Testing the textbook uncertainty estimate for a linear-plus-quadratic potential in two dimensions

(a) A particle in two dimensions has H = −∇² + V with V = r²/2 + 2r (ħ²/2m = 1). E₀ is its lowest energy. The kinetic energy here is at least 1/⟨r²⟩. Let C be the minimum over s > 0 of F = 1/s² + V(s). Prove or refute the claim E₀ ≥ C.
(b) E₀ is its lowest energy with angular momentum ℓ = 1. The kinetic energy here is at least 4/⟨r²⟩. Let C be the minimum over s > 0 of F = 4/s² + V(s). The rest is as in (a).
(c) E₀ is its lowest energy with angular momentum ℓ = 3. The kinetic energy here is at least 16/⟨r²⟩. Let C be the minimum over s > 0 of F = 16/s² + V(s). The rest is as in (a).

Bounds, including those on C, are rounded outwards (lower ones down, upper ones up). Gaps and percentages come from the rounded numbers as printed.

(a) The ground state has no node, so work among radial states. Here ∇²ψ = ψ″ + ψ′/r, with weight r.

Jensen's inequality would settle it if V were convex in r², but 2r is concave in it. Here F = s²/2 + 2s + 1/s², and
  s²(F − 41/12) = s⁴/2 + 2s³ − 41s²/12 + 1 = (s − 7/8)²(s²/2 + 23s/8 + 461/384) + (1/32)(s − 77/48)² + 1/2304 ≥ 0
while F(5/6) = 25/72 + 5/3 + 36/25 = 6217/1800 < 3.454. So C is at most that, and at least 41/12 > 3.416.

The state ψ = e^(−a²r²/2) has ⟨rⁿ⁺²⟩/⟨rⁿ⟩ = (n + 2)/(2a²) and ⟨r⟩ = √π/(2a), and kinetic energy a². So ⟨H⟩ = a² + 1/(2a²) + √π/a, which has a minimum near a = 1.10, and a = 6/5 gives E₀ ≤ 36/25 + 25/72 + 5√π/6 < 3.265. That is less than C, so the claim is false.

A valid lower bound. For real W(r), integrating ‖ψ′ + Wψ‖² by parts gives H = A†A + U, with A = d/dr + W and U = V + div W − W², where div W = W′ + W/r (it is enough to treat ψ that vanish near r = 0). As A†A ≥ 0, E₀ ≥ inf U, and a number lies under U if the difference can be written with no negative term. With W = br + a, U = (1/2 − b²)r² + (2 − 2ab)r + 2b − a² + a/r, and inf U is largest near a = 0.454 and b = 0.707. For W = 2r/3 + 1/2,
  div W = 4/3 + 1/(2r) and W² = 4r²/9 + 2r/3 + 1/4
  U = r²/18 + 4r/3 + 13/12 + 1/(2r)
  r(U − 68/25) = r³/18 + 4r²/3 − 491r/300 + 1/2 = (r − 3/5)²(r/18 + 25/18) + r²/90 + r/100 ≥ 0
so E₀ ≥ 68/25 = 2.72.

So 2.720 ≤ E₀ ≤ 3.265, a gap of 17% of the zero-point energy. Numerically (uncertified) E₀ ≈ 3.2289. On the same scale the lower bound misses it by 16%, and the upper by 1.1%. C ≈ 3.4384 lies above the numerical E₀ by 6.5% of that scale.

(b) Writing ψ = re^(iθ)f(r) makes f a radial function in 4 dimensions, with ∇²f = f″ + 3f′/r and weight r³.

Jensen's inequality would settle it if V were convex in r², but 2r is concave in it. Here F = s²/2 + 2s + 4/s², and
  s²(F − 29/5) = s⁴/2 + 2s³ − 29s²/5 + 4 = (s − 4/3)²(s²/2 + 10s/3 + 19/9) + (4/45)(s − 5/3)² ≥ 0
while F(4/3) = 8/9 + 8/3 + 9/4 = 209/36 < 5.81. So C is at most that, and at least 29/5 = 5.8.

The state f = e^(−a²r²/2) has ⟨rⁿ⁺²⟩/⟨rⁿ⟩ = (n + 4)/(2a²) and ⟨r⟩ = 3√π/(4a), and kinetic energy 2a². So ⟨H⟩ = 2a² + 1/a² + 3√π/(2a), which has a minimum near a = 1.05, and a = 1 gives E₀ ≤ 2 + 1 + 3√π/2 = 3 + 3√π/2 < 5.66. That is less than C, so the claim is false.

A valid lower bound. For real W(r), integrating ‖f′ + Wf‖² by parts gives H = A†A + U, with A = d/dr + W and U = V + div W − W², where div W = W′ + 3W/r (it is enough to treat f that vanish near r = 0). With W = br + a, U = (1/2 − b²)r² + (2 − 2ab)r + 4b − a² + 3a/r, and inf U is largest near a = 0.530 and b = 0.707. For W = 7r/10 + 1/2,
  div W = 14/5 + 3/(2r) and W² = 49r²/100 + 7r/10 + 1/4
  U = r²/100 + 13r/10 + 51/20 + 3/(2r)
  r(U − 267/50) = r³/100 + 13r²/10 − 279r/100 + 3/2 = (r − 1)²(r/100 + 1) + (8/25)(r − 5/4)² ≥ 0
so E₀ ≥ 267/50 = 5.34.

So 5.34 ≤ E₀ ≤ 5.66, a gap of 5.7% of the height above the bottom of the well. Numerically (uncertified) E₀ ≈ 5.639. On the same scale the lower bound misses it by 5.3%, and the upper by 0.37%. C ≈ 5.805 lies above the numerical E₀ by 2.9% of that scale.

(c) Writing ψ = r³e^(3iθ)f(r) makes f a radial function in 8 dimensions, with ∇²f = f″ + 7f′/r and weight r⁷.

Jensen's inequality would settle it if V were convex in r², but 2r is concave in it. Here F = s²/2 + 2s + 16/s², and
  s²(F − 10) = s⁴/2 + 2s³ − 10s² + 16 = (s − 2)²(s²/2 + 4s + 4) ≥ 0
while F(2) = 2 + 4 + 4 = 10. So C is exactly that.

The state f = e^(−a²r²/2) has ⟨rⁿ⁺²⟩/⟨rⁿ⟩ = (n + 8)/(2a²) and ⟨r⟩ = 35√π/(32a), and kinetic energy 4a². So ⟨H⟩ = 4a² + 2/a² + 35√π/(16a), which has a minimum near a = 0.996, and a = 1 gives E₀ ≤ 4 + 2 + 35√π/16 = 6 + 35√π/16 < 9.8773. That is less than C, so the claim is false.

A valid lower bound. For real W(r), integrating ‖f′ + Wf‖² by parts gives H = A†A + U, with A = d/dr + W and U = V + div W − W², where div W = W′ + 7W/r (it is enough to treat f that vanish near r = 0). With W = br + a, U = (1/2 − b²)r² + (2 − 2ab)r + 8b − a² + 7a/r, and inf U is largest near a = 0.579 and b = 0.707. For W = 7r/10 + 3/5,
  div W = 28/5 + 21/(5r) and W² = 49r²/100 + 21r/25 + 9/25
  U = r²/100 + 29r/25 + 131/25 + 21/(5r)
  r(U − 29/3) = r³/100 + 29r²/25 − 332r/75 + 21/5 = (r − 2)²(r/100 + 47/60) + (5/12)(r − 8/5)² ≥ 0
so E₀ ≥ 29/3 > 9.6666.

So 9.6666 ≤ E₀ ≤ 9.8773, a gap of 2.1% of the height above the bottom of the well. Numerically (uncertified) E₀ ≈ 9.87348. On the same scale the lower bound misses it by 2.1%, and the upper by 0.039%. C = 10 lies above the numerical E₀ by 1.3% of that scale.